A one-dimensional complex A₂B₂ with contact forces

The real line holds two bosons A of mass 3 and charge −1 and two bosons B of mass 5 and charge 6. H = Σpᵢ²/2mᵢ + Σgᵢⱼδ(xᵢ − xⱼ) over six pairs (ħ = 1), with the charges' products g(AA) = 1, g(AB) = −6 and g(BB) = 36. Is A₂B₂ stable, and where is the bottom E of its spectrum?

Decimal bounds, including those on the binding energy, are rounded outwards (lower ones down, upper ones up). Percentages come from the printed bounds.

A pair of reduced mass μ has the cusp exp(−κ|x|), with κ = −μg: κ(AA) = −1 × 3/2 = −3/2, κ(AB) = 6 × 15/8 = 45/4 and κ(BB) = −36 × 5/2 = −90. So AB is bound at −½ × 45/4 × 6 = −135/4.

Hall–Post: the internal kinetic energy is the sum of the pairs' relative ones with weights (mᵢ + mⱼ)/16, and each weight divides that pair's energy. Dropping the AA and BB repulsion leaves E ≥ −4 × (135/4)/(1/2) = −270.

Barta: E is at least the least Hψ/ψ of any positive ψ. The product ψ of the six cusps cancels every δ, and decays in each gap at the rate a = Σκ of the pairs spanning it. With vᵢ = −∂ᵢ ln ψ/mᵢ, the four orderings up to reflection have
ordering | a | v | Hψ/ψ = −Σ½mv²
AABB | 21, 45, −135/2 | −7, −8, 45/2, −27/2 | −147/2 − 96 − 10125/8 − 3645/8 = −7563/4
ABAB | 21, −69, −135/2 | −7, 18, −1/2, −27/2 | −147/2 − 810 − 3/8 − 3645/8 = −2679/2
ABBA | 21, −69, 21 | −7, 18, −18, 7 | −147/2 − 810 − 810 − 147/2 = −1767
BAAB | −135/2, −69, −135/2 | 27/2, 1/2, −1/2, −27/2 | −3645/8 − 3/8 − 3/8 − 3645/8 = −912
The least value, in AABB, proves E ≥ −7563/4 = −1890.7500. The rate between AB and AB is −69, so ψ is not normalizable and is no trial state.

The v need not be a gradient. Squaring ∂ᵢ + mᵢvᵢ proves E ≥ −max Σ½mv² whenever the separation speeds of two neighbours, before and after their exchange, add up to at least −2g: −2 for AA, 12 for AB and −72 for BB. The optimum rounds to this, with v reversed and negated in mirror images.
ordering | v | Σ½mv²
AABB | −3.95, −4.95, 5.34, 0 | 131.4465
ABAB | −7.18, −0.79, 0.92, 4.54 | 131.68745
ABBA | −5.24, 3.14, −3.14, 5.24 | 131.6708
BAAB | −5.11, 0.5, −0.5, 5.11 | 131.3105
In ABAB, for instance, AB has 6.39 + 5.61 = 12 with BAAB, BA has 1.71 + 10.29 = 12 with AABB and AB has 3.62 + 8.38 = 12 with ABBA. Hence E ≥ −131.68745.

For an upper bound, let the rate in a gap depend freely on the two groups that it separates: a = 11.3 for A–AB₂, 11.2 for B–A₂B, 45.4 for A₂–B₂ and 0.01 for AB–AB.
ordering | probability | v | Σ½mv² | contacts Σga
AABB | 0.0001 | −113/30, −341/30, 6.84, 2.24 | 344.6 | 11.3 − 272.4 + 403.2 = 142.1
ABAB | 0.4999 | −113/30, 2.258, −3.73, 2.24 | 67.44 | −67.8 − 0.06 − 67.2 = −135.06
ABBA | 0.2478 | −113/30, 2.258, −2.258, 113/30 | 68.06 | −67.8 + 0.36 − 67.8 = −135.24
BAAB | 0.2522 | −2.24, 3.73, −3.73, 2.24 | 66.83 | −67.2 + 0.01 − 67.2 = −134.39
The unrounded entries give E ≤ −67.4358, and sums of 3, 8 and 24 such functions, with identical particles told apart and then symmetrized, give −67.4997, −67.4998 and −67.4999 (0.74 s).

Against E ≤ −135/2, the energy of separated fragments, relative gaps are 300% for Hall–Post, 2701% for Barta and 95% for the unrounded v, whose bound is −131.5582 (10 ms). Dropping the AA repulsion lowers that to −138.963. Dropping the BB repulsion lowers that to −160.987.

The same bound on the fragments gives thresholds of −135/2 for AB + AB, at least −65.7407 for A + AB₂, at least −64.7883 for B + A₂B and 0 for A₂ + B₂. The upper bound is not below the value for AB + AB, so stability is left open, but the binding energy cannot exceed 64.0582.